Three quarks of masses 1, 2 and 2 with a Coulomb strength of 0.4

In the 3D continuum (ħ = 1), with no exchange symmetry imposed, H = p₁²/2 + p₂²/4 + p₃²/4 + Σ (rᵢⱼ − 0.4/rᵢⱼ). Bound the lowest energy E at zero total momentum.

Final and intermediate bounds are rounded outwards (lower ones down, upper ones up), with their coefficients rounded in the safe direction. Gaps come from the printed numbers.

1. Sharing the kinetic energy. Each of these momenta is conjugate to its pair's separation, and is squared using p₁ + p₂ + p₃ = 0:
k₁₂ = 0.6p₁ − 0.4p₂, k₁₂² = 0.6p₁² + 0.4p₂² − 0.24p₃²
k₁₃ = 0.6p₁ − 0.4p₃, k₁₃² = 0.6p₁² − 0.24p₂² + 0.4p₃²
k₂₃ = p₂/2 − p₃/2, k₂₃² = −p₁²/4 + p₂²/2 + p₃²/2
The kinetic energy is at least 0.488k₁₂² + 0.488k₁₃² + 0.343k₂₃², term by term:
p₁²: 0.6·0.488 + 0.6·0.488 − (1/4)·0.343 ≤ 1/2
p₂²: 0.4·0.488 − 0.24·0.488 + (1/2)·0.343 ≤ 1/4
p₃²: −0.24·0.488 + 0.4·0.488 + (1/2)·0.343 ≤ 1/4

2. The pairs. H is at least the sum of three pair Hamiltonians, each its ak² plus its potential. If φu > 0 and Q = r(h − ε)(φu)/φ ≥ 0, then h ≥ ε, by Barta's inequality. The polynomial u is the series solution of Q = 0, cut off and rounded down.
As 0.488 ≥ 1/2.05, pairs 12 and 13 are each at least h/2.05, with h = −∇² − 0.82/r + 2.05r.
ε = 2.75, φ = exp(−2.6r): Q = −ru″ − (2 − 5.2r)u′ + (4.38 − 9.51r + 2.05r²)u.
Then u = 1 + 2.19r + 1.91r² + 0.787r³ gives Q ≥ 0.0102r + 0.0089r² + 2.049r³ − 3.569r⁴ + 1.613r⁵ ≥ 0, as 3.569² ≤ 4·2.049·1.613.
As 0.343 ≥ 1/2.92, pair 23 is at least h/2.92, with h = −∇² − 1.168/r + 2.92r.
ε = 3.16, φ = exp(−3r): Q = −ru″ − (2 − 6r)u′ + (4.832 − 12.16r + 2.92r²)u.
Then u = 1 + 2.416r + 2.335r² + 1.070r³ gives Q ≥ 0.000112r + 0.00416r² + 3.0913r³ − 6.193r⁴ + 3.1244r⁵ ≥ 0, as 6.193² ≤ 4·3.0913·3.1244.
So E ≥ 2.75/2.05 + 2.75/2.05 + 3.16/2.92 ≥ 3.765.

3. A Gaussian. Take ψ = exp(−(2r₁₂² + 2r₁₃² + 3r₂₃²)/2), and read its coefficients as conductances, with Laplacian
L = [4, −2, −2; −2, 5, −3; −2, −3, 5].
With node 3 grounded, its inverse is [5, 2; 2, 4]/16.
The resistances Rᵢⱼ are 5 (12), 5 (13) and 4 (23), over 16. Each component of rᵢⱼ has the variance Rᵢⱼ/2, so ⟨r⟩ = 2√(R/π) and ⟨1/r⟩ = 2/√(πR), while ⟨pᵢ²⟩ = 3Lᵢᵢ/2. The kinetic energy is (3/4)(4 + 5/2 + 5/2) = 27/4, Σ⟨1/r⟩ = 2√(16/π)·(1/√5 + 1/√5 + 1/√4) ≥ 6.2937, and Σ⟨r⟩ = 2(√5 + √5 + √4)/√(16π) ≤ 1.8258.

4. The upper bound. Stretching that state by t gives ⟨H⟩ ≤ 27/(4t²) + 1.8258t − 2.5174/t. At t = 1.7, E ≤ 3.959.

Result: 3.765 ≤ E ≤ 3.959. The gap is 8.3% of the trial state's kinetic energy, (27/4)/1.7² ≈ 2.34. Exact pair levels, which guided each ε, would give 3.877, and a basis of Gaussians gives 3.904 (both uncertified).

Second case. With no exchange symmetry imposed, H = p₁²/2 + p₂²/4 + p₃²/4 + Σ (rᵢⱼ − 0.6/rᵢⱼ).

1. Sharing the kinetic energy. As in the last case.

2. The pairs.
As 0.488 ≥ 1/2.05, pairs 12 and 13 are each at least h/2.05, with h = −∇² − 1.23/r + 2.05r.
ε = 2.25, φ = exp(−2.7r): Q = −ru″ − (2 − 5.4r)u′ + (4.17 − 9.54r + 2.05r²)u.
Then u = 1 + 2.085r + 1.735r² + 0.6776r³ gives Q ≥ 0.00345r + 0.00085r² + 1.5250r³ − 2.9076r⁴ + 1.3890r⁵ ≥ 0, as 2.9076² ≤ 4·1.5250·1.3890.
As 0.343 ≥ 1/2.92, pair 23 is at least h/2.92, with h = −∇² − 1.752/r + 2.92r.
ε = 2.28, φ = exp(−3.1r): Q = −ru″ − (2 − 6.2r)u′ + (4.448 − 11.89r + 2.92r²)u.
Then u = 1 + 2.224r + 1.965r² + 0.7985r³ gives Q ≥ 0.001152r + 0.00096r² + 1.5340r³ − 3.7564r⁴ + 2.3316r⁵ ≥ 0, as 3.7564² ≤ 4·1.5340·2.3316.
So E ≥ 2.25/2.05 + 2.25/2.05 + 2.28/2.92 = 8907/2993 ≥ 2.975.

3. A Gaussian. As in the last case.

4. The upper bound. Stretching that state by t gives ⟨H⟩ ≤ 27/(4t²) + 1.8258t − 3.7762/t. At t = 1.6, E ≤ 3.198.

Result: 2.975 ≤ E ≤ 3.198. The gap is 8.4% of the trial state's kinetic energy, (27/4)/1.6² ≈ 2.64. Exact pair levels would give 3.060, and a basis of Gaussians gives 3.105 (both uncertified).